A waveguide of width 3 with two bulges

x | 0 | 4 | 6 | 9 | 11 | 17 | 19 | 22 | 26 | 30 | 32 | 36 | 40
ceiling | 3 | 2 | 4 | 6 | 3 | 3 | 4 | 1 | −1 | −4 | −3 | 0 | −1
floor | 0 | −2 | −1 | 0 | −1 | −2 | −2 | −2 | −3 | −5 | −4 | −3 | −4

Two hard walls run straight between these heights, and level beyond them. Bound the eigenvalues λₙ of −∇² below the continuum.

Bounds are rounded outwards (lower ones down, upper ones up), and all levels with the potential V are rounded down. Gaps and percentages come from the printed numbers.

The continuum's edge is π²/9 = 1.096623. A cross-section of width w costs at least V = π²/w², so the lowest level of −f″ + Vf is a lower bound. Trial states f(x) times the local transverse ground state instead see W = V + (π²(a² + ab + b²)/3 + (a − b)²/4)/w², where a and b are the floor's and ceiling's slopes. So every level of −f″ + Wf is an upper bound (Born–Huang).

x | w | a, b | Ww²
0 to 4 | 3 to 4 | −1/2, −1/4 | 55π²/48 + 1/64 = 11.32
4 to 6 | 4 to 5 | 1/2, 1 | 19π²/12 + 1/16 = 15.69
6 to 9 | 5 to 6 | 1/3, 2/3 | 34π²/27 + 1/36 = 12.46
9 to 11 | 6 to 4 | −1/2, −3/2 | 25π²/12 + 1/4 = 20.81
11 to 17 | 4 to 5 | −1/6, 0 | 109π²/108 + 1/144 = 9.968
17 to 19 | 5 to 6 | 0, 1/2 | 13π²/12 + 1/16 = 10.75
19 to 22 | 6 to 3 | 0, −1 | 4π²/3 + 1/4 = 13.41
22 to 26 | 3 to 2 | −1/4, −1/2 | 55π²/48 + 1/64 = 11.32
26 to 30 | 2 to 1 | −1/2, −3/4 | 67π²/48 + 1/64 = 13.79
30 to 32 | 1 | 1/2, 1/2 | 5π²/4 = 12.34
32 to 36 | 1 to 3 | 1/4, 3/4 | 61π²/48 + 1/16 = 12.61
36 to 40 | 3 | −1/4, −1/4 | 17π²/16 = 10.49

At the energy edge − κ², the solution that decays on the left starts with f′/f = κ. By Sturm, a level lies lower exactly if f has a node or ends with f′/f < −κ. In unit steps, integrate with each step's least V at κ = 0.84, and with its largest W at κ = 0.74. The integration carries unrounded values.

to x | w there | least V | f′/f | largest W | f′/f
1 | 13/4 | 0.934 | 0.759 | 1.258 | 0.822
2 | 7/2 | 0.806 | 0.674 | 1.072 | 0.745
3 | 15/4 | 0.702 | 0.593 | 0.924 | 0.649
4 | 4 | 0.617 | 0.518 | 0.805 | 0.554
5 | 9/2 | 0.487 | 0.407 | 0.981 | 0.628
6 | 5 | 0.395 | 0.292 | 0.775 | 0.529
7 | 16/3 | 0.347 | 0.191 | 0.498 | 0.310
8 | 17/3 | 0.307 | 0.088 | 0.438 | 0.147
9 | 6 | 0.274 | −0.031 | 0.388 | −0.020
10 | 5 | 0.274 | −0.158 | 0.832 | 0.244
11 | 4 | 0.395 | −0.183 | 1.301 | 0.711
12 | 25/6 | 0.568 | −0.019 | 0.623 | 0.462
13 | 13/3 | 0.526 | 0.112 | 0.574 | 0.334
14 | 9/2 | 0.487 | 0.185 | 0.531 | 0.236
15 | 14/3 | 0.453 | 0.208 | 0.492 | 0.144
16 | 29/6 | 0.422 | 0.199 | 0.458 | 0.043
17 | 5 | 0.395 | 0.169 | 0.427 | −0.081
18 | 11/2 | 0.326 | 0.088 | 0.430 | −0.223
19 | 6 | 0.274 | −0.031 | 0.356 | −0.565
20 | 5 | 0.274 | −0.158 | 0.536 | −1.338
21 | 4 | 0.395 | −0.183 | 0.838 | node
22 | 3 | 0.617 | 0.033 | 1.490 | –
23 | 11/4 | 1.097 | 0.593 | 1.497 | –
24 | 5/2 | 1.305 | 0.892 | 1.812 | –
25 | 9/4 | 1.579 | 1.066 | 2.237 | –
26 | 2 | 1.950 | 1.232 | 2.831 | –
27 | 7/4 | 2.467 | 1.428 | 4.503 | –
28 | 3/2 | 3.223 | 1.673 | 6.130 | –
29 | 5/4 | 4.386 | 1.992 | 8.827 | –
30 | 1 | 6.317 | 2.431 | 13.792 | –
31 | 1 | 9.870 | 3.077 | 12.337 | –
32 | 1 | 9.870 | 3.079 | 12.337 | –
33 | 3/2 | 4.386 | 2.015 | 12.605 | –
34 | 2 | 2.467 | 1.468 | 5.602 | –
35 | 5/2 | 1.579 | 1.127 | 3.151 | –
36 | 3 | 1.097 | 0.887 | 2.017 | –
37 | 3 | 1.097 | 0.849 | 1.165 | –
38 | 3 | 1.097 | 0.842 | 1.165 | –
39 | 3 | 1.097 | 0.840 | 1.165 | –
40 | 3 | 1.097 | 0.840 | 1.165 | –

The first ends above −0.84 with no node, so no level is below 0.3910. The second has a node, so λ₁ ≤ 0.5491. These and finer steps give these levels, where with V only the first is a bound:

step | levels with V | with W
1 | 0.4031, 0.4367, 0.6198, 0.7386, 0.9193, 1.0628 | 0.5350, 0.6776, 0.7953, 1.0486
1/4 | 0.4274, 0.4614, 0.6501, 0.7732, 0.9570, 1.09375 | 0.5070, 0.6302, 0.7547, 0.9866, 1.08848
1/32 | 0.4352, 0.4694, 0.6596, 0.7843, 0.9686 | 0.4992, 0.6181, 0.7440, 0.9692, 1.0753

Cutting off a lead 1.5 widths down with a Robin wall of coefficient κ leaves a tail that costs at least its threshold minus κ². So λₙ is at least the smaller of that and the cut region's n-th level, which finite elements bound by Lehmann–Goerisch. The same functions, with tails that decay at the rate κ, give upper bounds. Binding is the edge minus the upper bound.

n | κ | lower | upper | binding/edge | gap/binding
1 | 0.7842 | 0.481411 | 0.481413 | 56.1% | 0.00033%
2 | 0.7359 | 0.554905 | 0.554909 | 49.4% | 0.00074%
3 | 0.619 | 0.713344 | 0.713346 | 35.0% | 0.00052%
4 | 0.4715 | 0.874245 | 0.874253 | 20.3% | 0.0036%
5 | 0.2909 | 1.01195 | 1.01197 | 7.72% | 0.024%

Neumann cuts at x = 0 and 40 leave level 6 at or above 1.171, so exactly five levels lie below the edge. Of the binding energies of the first five, in steps of 1/32, V gives 108%, 116%, 114%, 140% and 151%, and W gives 97%, 88%, 92%, 57% and 25%.